Bottom of the lowest band, from local energies, in a hexagonal lattice with space group P6̄m2

A particle in the infinite continuum has H = −∇² + V, where

V = −0.2 C₁ + 0.2 C₂
C₁ = sin x − sin y − sin(x − y)
C₂ = [cos x + cos y + cos(x − y)] cos z

The coordinates are the phases bᵢ·r of the cell's reciprocal basis, so ∇² = ∂x² + ∂x∂y + ∂y² + 1.5∂z², with energies in units of ħ²b₁²/2m. Reciprocal vectors G = (h, j, l) have integer entries, and |G|² = h² + hj + j² + 1.5l². Bound the least energy E₀, which is measured from V's mean.

Bounds are rounded outwards (lower ones down, upper ones up). Percentages come from the printed numbers.

Term by term V ≥ −(0.2×3 + 0.2×3) = −1.2, and subdividing the cell proves V ≥ v = −0.82. To improve on E₀ ≥ −0.82, write H = (∇ + ∇S)†·(∇ + ∇S) + ε, with S real and periodic. Here ε = V + ∇²S − |∇S|² is the local energy of exp(−S). The first term is nonnegative and annihilates exp(−S), so min ε ≤ E₀ ≤ max ε (Barta).

Build S from C₁ and C₂. Each symmetrized wave C below has −∇²C = tC, so its coefficient in ∇Cᵢ·∇Cⱼ is that in CᵢCⱼ times (tᵢ + tⱼ − t)/2.

wave | t | size at most
C₁ | 1 | 3
C₂ | 2.5 | 3
C₃ = cos x + cos y + cos(x − y) | 1 | 3
C₄ = [sin x − sin y − sin(x − y)] cos z | 2.5 | 3
C₅ = cos(2x − y) + cos(x − 2y) + cos(x + y) | 3 | 3
C₆ = cos 2x + cos 2y + cos(2x − 2y) | 4 | 3
C₇ = [sin 2x − sin 2y − sin(2x − 2y)] cos z | 5.5 | 3
C₈ = cos 2z | 6 | 1
C₉ = [cos x + cos y + cos(x − y)] cos 2z | 7 | 3
C₁₀ = [cos(2x − y) + cos(x − 2y) + cos(x + y)] cos 2z | 9 | 3
C₁₁ = [cos 2x + cos 2y + cos(2x − 2y)] cos 2z | 10 | 3

C₁² = 3/2 − C₃ + C₅ − (1/2) C₆, so |∇C₁|² = 3/2 − (1/2) C₃ − (1/2) C₅ + (1/2) C₆
C₁C₂ = −C₄ + (1/2) C₇, so ∇C₁·∇C₂ = −(1/2) C₄ − (1/2) C₇
C₂² = 3/4 + (1/2) C₃ + (1/2) C₅ + (1/4) C₆ + (3/4) C₈ + (1/2) C₉ + (1/2) C₁₀ + (1/4) C₁₁, so |∇C₂|² = 15/8 + C₃ + (1/2) C₅ + (1/8) C₆ − (3/8) C₈ − (1/2) C₉ − C₁₀ − (5/8) C₁₁

For S = s₁C₁ + s₂C₂, ε has mean −1.5 s₁² − 1.875 s₂², and its terms include C₁ times −0.2 − s₁ and C₂ times 0.2 − 2.5 s₂.

The coefficients −0.2 and 0.08 would make ∇²S cancel V. Taking just that, S = −0.2 C₁ + 0.08 C₂ gives
ε = −0.072 + 0.0136 C₃ − 0.016 C₄ + 0.0168 C₅ − 0.0208 C₆ − 0.016 C₇ + 0.0024 C₈ + 0.0032 C₉ + 0.0064 C₁₀ + 0.004 C₁₁.
The waves add up to at most 0.29280 in size, so E₀ ≥ −0.3648.

Tuned for the true minimum, S = −0.17 C₁ + 0.083 C₂ gives
ε = −0.056266875 − 0.03 C₁ − 0.0075 C₂ + 0.007561 C₃ − 0.01411 C₄ + 0.0110055 C₅ − 0.015311125 C₆ − 0.01411 C₇ + 0.002583375 C₈ + 0.0034445 C₉ + 0.006889 C₁₀ + 0.004305625 C₁₁.
At (0, π, π/2), ε ≈ −0.1259, and subdivision proves −0.1398 ≤ ε ≤ 0.090 everywhere.

Since min ε is concave in S, it can be maximized numerically, and then proved by subdivision. The listed waves join S in order of their terms' sizes in the last ε above. The shortfall is measured from the upper end of −0.07123 ≤ E₀ ≤ −0.07122, which Ritz's method and a Schur complement give in 790 fully symmetric functions (the ground state is positive, so it has that symmetry).

waves in S | rounded coefficients of C₁, C₂ | E₀ ≥ | relative shortfall | time
C₁ and C₂ | −0.17, 0.083 | −0.1397 | 96% | 82 ms
+ C₄, C₆ | −0.18, 0.074 | −0.1204 | 69% | 0.1 s
+ C₃, C₅, C₇ | −0.20, 0.078 | −0.0953 | 34% | 0.2 s
+ C₈, C₉, C₁₀, C₁₁ | −0.19, 0.081 | −0.0845 | 19% | 0.96 s
+ 11 more from the previous row's ε | −0.20, 0.079 | −0.0747 | 4.9% | 0.6 s

Add one wave to C₁ and C₂ and optimize again, for six of the nine others. C₅ with a rounded coefficient of 0.0045 gives E₀ ≥ −0.1301 (removing 14% of the shortfall) and C₆ with −0.0021 gives −0.1351 (6.7%). C₃, C₄, C₇ and C₁₀ each remove little or nothing.

Second-order perturbation theory gives −0.2²×(3/2)/1 − 0.2²×(3/4)/2.5 ≈ −0.07200, which is provably too low, by about 1.1% of |E₀|.